Frustrating spins 5/2 on a square pyramid

All 5 sites have spin s = 5/2. H = Σ J Sᵢ·Sⱼ over 8 bonds:
J = 1 on 1–2, 1–4, 2–5, 3–5, 4–5
J = −1 on 2–3, 3–4
J = x on 1–5
As x rises from 0, bound the first point x* at which the ground state's total spin changes.

Bounds are rounded outwards (lower ones down, upper ones up), and the intercepts and slopes of the states' lines are rounded up. Percentages come from the printed bounds.

Write H = A + xB. For x ≤ 0, Lieb–Mattis applies to the sublattices {1,5} and {2,3,4}, of spins 2×5/2 = 5 and 3×5/2 = 15/2, so S = 5/2. Let E be the lowest energy with S = 5/2, and F that of the other 12 sectors. Certified diagonalization (<0.1 s) gives, at x = 0:
S | multiplets | energy ≥ | slope ⟨B⟩ ≤
1/2 | 45 | −32.792 | 6.190
3/2 | 84 | −40.492 | 6.198
5/2 | 111 | −48.128 | 6.206
7/2 | 120 | −45.507 | 5.954
9/2 | 115 | −42.080 | 5.670
11/2 | 100 | −37.809 | 5.388
The 7 sectors left out have energy ≥ −32.650.

Split B into solvable pieces:
  S₁·S₅ ≥ −(5/2)×(5/2 + 1) = −8.75
So B ≥ −8.75. By Weyl, F ≥ −45.507 − 8.75x while E's state at x = 0 gives E ≤ −48.127 + 6.206x, so x* ≥ 2.62/14.956 ≥ 0.175.

E and F are concave, so they lie above their chords and below their states' lines ⟨A⟩ + x⟨B⟩. The spin holds while one of E's lines is under F's chords, and has changed once one of F's lines is under E's chords. A coarse scan first finds the spin changed at x = 1.5, so start there.
x = 1.5: E ≥ −38.873 with line −48.028 + 6.105x, and F ≥ −39.74 (S = 7/2) with line −41.868 + 1.42x.
  −48.028 + 6.105x minus F's chord is −2.521 at 0 and 0.8695 at 1.5, so x* ≥ 1.5×2.521/3.3905 ≥ 1.11.
  −41.868 + 1.42x minus E's chord is 6.26 at 0 and −0.865 at 1.5, so x* ≤ 1.5×6.26/7.125 ≤ 1.32.
x = 1.2: E ≥ −40.71 with line −48.08 + 6.143x, and F ≥ −40.224 (S = 7/2) with line −42.476 + 1.878x.
  [0, 1.2] is safe: at worst, at 1.2, −40.708 < −40.224.
  −48.08 + 6.143x minus F's chord is −0.4844 at 1.2 and 0.8745 at 1.5, so x* ≥ 1.2 + 0.3×0.4844/1.3589 ≥ 1.3069.
  −42.476 + 1.878x minus E's chord is 0.4876 at 1.2 and −0.786 at 1.5, so x* ≤ 1.2 + 0.3×0.4876/1.2736 ≤ 1.3149.
x = 1.32: E ≥ −39.9736 with line −48.0642 + 6.1294x, and F ≥ −40.0135 (S = 7/2) with line −42.1774 + 1.6394x.
  −48.0642 + 6.1294x minus F's chord is −0.48492 at 1.2 and 0.040108 at 1.32, so x* ≥ 1.2 + 0.12×0.48492/0.525028 ≥ 1.3108.
  −42.1774 + 1.6394x minus E's chord is 0.49988 at 1.2 and −0.039792 at 1.32, so x* ≤ 1.2 + 0.12×0.49988/0.539672 ≤ 1.3112.

So 1.3108 ≤ x* ≤ 1.3112. The width is 0.031% of the lower end, and Weyl's bound reached 13% of that end. To first order in x, S = 7/2 would cross at (−45.507 + 48.128)/(6.206 − 5.954) ≈ 10.4. Classical spins start to cant near 1.14. Further diagonalization finds a ground state with S = 7/2 at x = 1.32 and 1.5; S = 9/2 at x = 2; S = 11/2 at x = 3; S = 13/2 at x = 5; S = 15/2 at x = 10.